From DQ towards DQG, one inequality at a time: NCS with S–C–N at 90°, (5e, 4o)

The model geometry is linear, with these bond lengths in Å: C–S 1.63; C–N 1.18. From there the angle S–C–N is set to 90°. H is the Coulomb Hamiltonian of 5 electrons in the 4 natural orbitals of a ²A″ CASSCF/cc-pVDZ solution, with 12 inner orbitals (11 a′, 1 a″) kept full. This finite model is defined by its integrals in double precision, and its lower bounds say nothing about the continuum.

Orbitals (Cs labels; main atomic weights):
1 (a′): nonbonding; C 2s 31%, N 2s 23%, C 2p 21%
2 (a″): π(C–S, C–N); N 2p 51%, C 2p 37%
3 (a″): π on S; S 3p 84%, N 2p 16%
4 (a″): π*(C–N); C 2p 61%, N 2p 33%

The determinant Φ with occupations |2210⟩ and unpaired spins up lies at −489.6891 hartree. E is H's lowest doublet eigenvalue, in millihartree (mEh) from there, and −E will be called the correlation energy. Starting from the DQ lower bound, how much does each short violated inequality of type G buy?

Energy bounds are rounded outwards (lower ones down, upper ones up). The gaps and percentages that follow come from the printed numbers, and are rounded up where marked ≤.

⟨H⟩ is linear in the one- and two-electron density matrices (the moments), so its minimum under conditions that every state obeys is a lower bound, here certified in interval arithmetic. The minimizing moments are called the optimum. With annihilators a, occupations n = a†a and their total N, ⟨B†B⟩ ≥ 0 for any linear combination B of monomials aa (D), a†a† (Q) or a†a (G). With S_z = S = 1/2, the sum rules are ⟨X(N↑ − 3)⟩ = ⟨X(N↓ − 2)⟩ = ⟨XS₊⟩ = 0 for X = 1 or a†a.

Full CI (11 ²A″ functions) gives a state Ψ with the leading weights |2210⟩ 0.9626, |2012⟩ 0.0167, |2111⟩ 0.0127, |0212⟩ 0.0026, |2021⟩ 0.0026, |2102⟩ 0.0024 and occupations 1.994, 1.946, 1.000, 0.059. Ψ proves E ≤ −31.3545 and is numerically exact, so a lower bound's gap to that is its own slack. DQ gives E ≥ −32.072, a gap of 2.3% of the correlation energy, and DQG gives E ≥ −31.3546 (≤ 0.00032%, in 0.09 s). Each step below finds a few monomials that expose a violation in the last optimum, imposes the condition on all their combinations (a small block of its matrix), and minimizes again. Progress is given as a share of the way from DQ to DQG. Moments are uncertified, and those of the DQ optimum include the occupations 1.992, 1.945, 1.004, 0.059.

Step 1. The optimum violates G on orbitals 2 [π(C–S, C–N)] and 4 [π*(C–N)]. Take B₁ = a†₄↑a₂↓ and B₂ = a†₄↑a₄↓.
rounded mean of | Ψ | DQ
B₁†B₁ = n₂↓(1−n₄↑) = n₂↓ − n₂↓n₄↑ | 0.9625 | 0.9613
B₂†B₂ = (1−n₄↑)n₄↓ = n₄↓ − n₄↑n₄↓ | 0.0021 | 0.0003
B₁†B₂ = (1 − n₄↑)a†₂↓a₄↓ | −0.0451 | −0.0475
For B = B₁ + 13B₂, the last column gives ⟨B†B⟩ = 0.9613 + 169×0.0003 − 26×0.0475 = −0.2230, against 0.1448 in Ψ. Then E ≥ −31.821, up by 0.251, and 35% of the way.

Step 2. The optimum violates G on orbitals 1 [nonbonding] and 4 [π*(C–N)]. Take B₁ = a†₄↑a₁↑ and B₂ = a†₁↓a₄↓.
rounded mean of | Ψ | after step 1
B₁†B₁ = n₁↑(1−n₄↑) = n₁↑ − n₁↑n₄↑ | 0.9648 | 0.9644
B₂†B₂ = (1−n₁↓)n₄↓ = n₄↓ − n₁↓n₄↓ | 0.0026 | 0.0020
B₁†B₂ = a†₁↑a₄↑a†₁↓a₄↓ = a†₁↑a†₁↓a₄↓a₄↑ | −0.0503 | −0.0584
For B = B₁ + 12B₂, the last column gives ⟨B†B⟩ = 0.9644 + 144×0.0020 − 24×0.0584 = −0.1492, against 0.1320 in Ψ. Then E ≥ −31.818, up by 0.003, and 35% of the way.

Step 3. The optimum violates G on orbital 1 [nonbonding]. For B = a†₁↑a₁↓, B†B = (1−n₁↑)n₁↓ = n₁↓ − n₁↑n₁↓ has the rounded mean 0.0000 in Ψ, but −0.0010 in that optimum. Then E ≥ −31.609, up by 0.209, and 65% of the way.

Step 4. The optimum violates G on orbitals 1 [nonbonding] and 2 [π(C–S, C–N)]. Take B₁ = a†₂↑a₁↑ and B₂ = a†₁↓a₂↓.
rounded mean of | Ψ | after step 3
B₁†B₁ = n₁↑(1−n₂↑) = n₁↑ − n₁↑n₂↑ | 0.0214 | 0.0213
B₂†B₂ = (1−n₁↓)n₂↓ = n₂↓ − n₁↓n₂↓ | 0.0028 | 0.0019
B₁†B₂ = a†₁↑a₂↑a†₁↓a₂↓ = a†₁↑a†₁↓a₂↓a₂↑ | 0.0073 | 0.0078
In the last column the cross term's size exceeds the Cauchy–Schwarz limit √(0.0213×0.0019) = 0.0064. For B = B₁ − 3B₂, ⟨B†B⟩ = 0.0213 + 9×0.0019 − 6×0.0078 = −0.0084, against 0.0028 in Ψ. Then E ≥ −31.605, up by 0.004, and 65% of the way.

Step 5. The optimum violates G on orbitals 2 [π(C–S, C–N)] and 3 [π on S]. Take B₁ = a†₂↑a₃↓ and B₂ = a†₂↑a₂↓.
rounded mean of | Ψ | after step 4
B₁†B₁ = (1−n₂↑)n₃↓ = n₃↓ − n₂↑n₃↓ | 0.0026 | 0.0027
B₂†B₂ = (1−n₂↑)n₂↓ = n₂↓ − n₂↑n₂↓ | 0.0021 | 0.0018
B₁†B₂ = (1 − n₂↑)a†₃↓a₂↓ | 0.0023 | 0.0027
In the last column the cross term's size exceeds the Cauchy–Schwarz limit √(0.0027×0.0018) = 0.0022. For B = B₁ − B₂, ⟨B†B⟩ = 0.0027 + 0.0018 − 2×0.0027 = −0.0009, against 0.0001 in Ψ. Then E ≥ −31.586, up by 0.019, and 68% of the way.

Step 6. The optimum violates G on orbitals 1 [nonbonding] and 4 [π*(C–N)]. Take B₁ = a†₄↑a₁↓ and B₂ = a†₁↑a₄↓.
rounded mean of | Ψ | after step 5
B₁†B₁ = n₁↓(1−n₄↑) = n₁↓ − n₁↓n₄↑ | 0.9648 | 0.9645
B₂†B₂ = (1−n₁↑)n₄↓ = n₄↓ − n₁↑n₄↓ | 0.0026 | 0.0026
B₁†B₂ = a†₁↓a₄↑a†₁↑a₄↓ = −a†₁↑a†₁↓a₄↓a₄↑ | 0.0503 | 0.0542
For B = B₁ − 15B₂, the last column gives ⟨B†B⟩ = 0.9645 + 225×0.0026 − 30×0.0542 = −0.0765, against 0.0408 in Ψ. Then E ≥ −31.541, up by 0.045, and 74% of the way.

Step 7. The optimum violates G on orbitals 2 [π(C–S, C–N)] and 4 [π*(C–N)]. Take B₁ = a†₄↑a₂↓ and B₂ = a†₂↑a₄↓.
rounded mean of | Ψ | after step 6
B₁†B₁ = n₂↓(1−n₄↑) = n₂↓ − n₂↓n₄↑ | 0.96255 | 0.96218
B₂†B₂ = (1−n₂↑)n₄↓ = n₄↓ − n₂↑n₄↓ | 0.01668 | 0.01660
B₁†B₂ = a†₂↓a₄↑a†₂↑a₄↓ = −a†₂↑a†₂↓a₄↓a₄↑ | 0.12672 | 0.12752
For B = B₁ − 7B₂, the last column gives ⟨B†B⟩ = 0.96218 + 49×0.01660 − 14×0.12752 = −0.00970, against 0.00579 in Ψ. Then E ≥ −31.477, up by 0.064, and 83% of the way.

Step 8. The optimum violates G on orbitals 2 [π(C–S, C–N)] and 4 [π*(C–N)]. Take B₁ = a†₄↑a₄↓ and B₂ = a†₂↑a₂↓.
rounded mean of | Ψ | after step 7
B₁†B₁ = (1−n₄↑)n₄↓ = n₄↓ − n₄↑n₄↓ | 0.00211 | 0.00214
B₂†B₂ = (1−n₂↑)n₂↓ = n₂↓ − n₂↑n₂↓ | 0.00211 | 0.00197
B₁†B₂ = a†₄↓a₄↑a†₂↑a₂↓ = a†₂↑a†₄↓a₄↑a₂↓ | 0.00211 | 0.00227
In the last column the cross term's size exceeds the Cauchy–Schwarz limit √(0.00214×0.00197) = 0.00205. For B = B₁ − B₂, ⟨B†B⟩ = 0.00214 + 0.00197 − 2×0.00227 = −0.00043, against 0.00000 in Ψ. Then E ≥ −31.435, up by 0.042, and 89% of the way.

Step 9. The optimum violates G on orbitals 2 [π(C–S, C–N)], 3 [π on S] and 4 [π*(C–N)]. Take B₁ = a†₄↑a₂↓, B₂ = a†₂↑a₃↓ and B₃ = a†₄↑a₄↓.
rounded mean of | Ψ | after step 8
B₁†B₁ = n₂↓(1−n₄↑) = n₂↓ − n₂↓n₄↑ | 0.96255 | 0.96223
B₂†B₂ = (1−n₂↑)n₃↓ = n₃↓ − n₂↑n₃↓ | 0.00257 | 0.00265
B₃†B₃ = (1−n₄↑)n₄↓ = n₄↓ − n₄↑n₄↓ | 0.00211 | 0.00213
B₁†B₂ = a†₂↓a₄↑a†₂↑a₃↓ = a†₂↑a†₂↓a₄↑a₃↓ | −0.04978 | −0.04969
B₁†B₃ = (1 − n₄↑)a†₂↓a₄↓ | −0.04509 | −0.04525
B₂†B₃ = a†₃↓a₂↑a†₄↑a₄↓ = a†₃↓a†₄↑a₄↓a₂↑ | 0.00233 | 0.00193
For B = B₁ + 9B₂ + 10B₃, the last column gives ⟨B†B⟩ = 0.96223 + 81×0.00265 + 100×0.00213 − 18×0.04969 − 20×0.04525 + 180×0.00193 = −0.06214, against 0.00328 in Ψ. Then E ≥ −31.427, up by 0.008, and 90% of the way.

Step 10. The optimum violates G on orbitals 1 [nonbonding], 2 [π(C–S, C–N)] and 3 [π on S]. Take B₁ = a†₂↑a₁↑, B₂ = a†₁↓a₂↓ and B₃ = a†₁↓a₃↓.
rounded mean of | Ψ | after step 9
B₁†B₁ = n₁↑(1−n₂↑) = n₁↑ − n₁↑n₂↑ | 0.02137 | 0.02134
B₂†B₂ = (1−n₁↓)n₂↓ = n₂↓ − n₁↓n₂↓ | 0.00280 | 0.00260
B₃†B₃ = (1−n₁↓)n₃↓ = n₃↓ − n₁↓n₃↓ | 0.00018 | 0.00060
B₁†B₂ = a†₁↑a₂↑a†₁↓a₂↓ = a†₁↑a†₁↓a₂↓a₂↑ | 0.00729 | 0.00744
B₁†B₃ = a†₁↑a₂↑a†₁↓a₃↓ = a†₁↑a†₁↓a₃↓a₂↑ | −0.00068 | −0.00074
B₂†B₃ = (1 − n₁↓)a†₂↓a₃↓ | −0.00003 | −0.00079
For B = B₁ − 3B₂ − 2B₃, the last column gives ⟨B†B⟩ = 0.02134 + 9×0.00260 + 4×0.00060 − 6×0.00744 + 4×0.00074 − 12×0.00079 = −0.00402, against 0.00591 in Ψ. Then E ≥ −31.426, up by 0.001, and 90% of the way.

Some later steps, taken in the same way:
step | type | the block's lowest eigenvalue | E ≥ | of the way | gap over −E
15 | G | −0.00034 | −31.371 | 98% | 0.053%
20 | G | −0.000009 | −31.360 | 99.2% | 0.018%
24 | G | −0.000004 | −31.357 | 99.7% | 0.0080%

At step 10, withdrawing the block of step 1, 2, 3, 4, 5, 6, 7, 8, 9 or 10 would cost under 0.001, 0.002, 0.024, under 0.001, 0.014, 0.070, 0.062, 0.039, 0.008 or 0.001 mEh. After step 24 the search finds nothing more to add. After step 24, the whole matrix still has an eigenvalue of −0.00020 in G.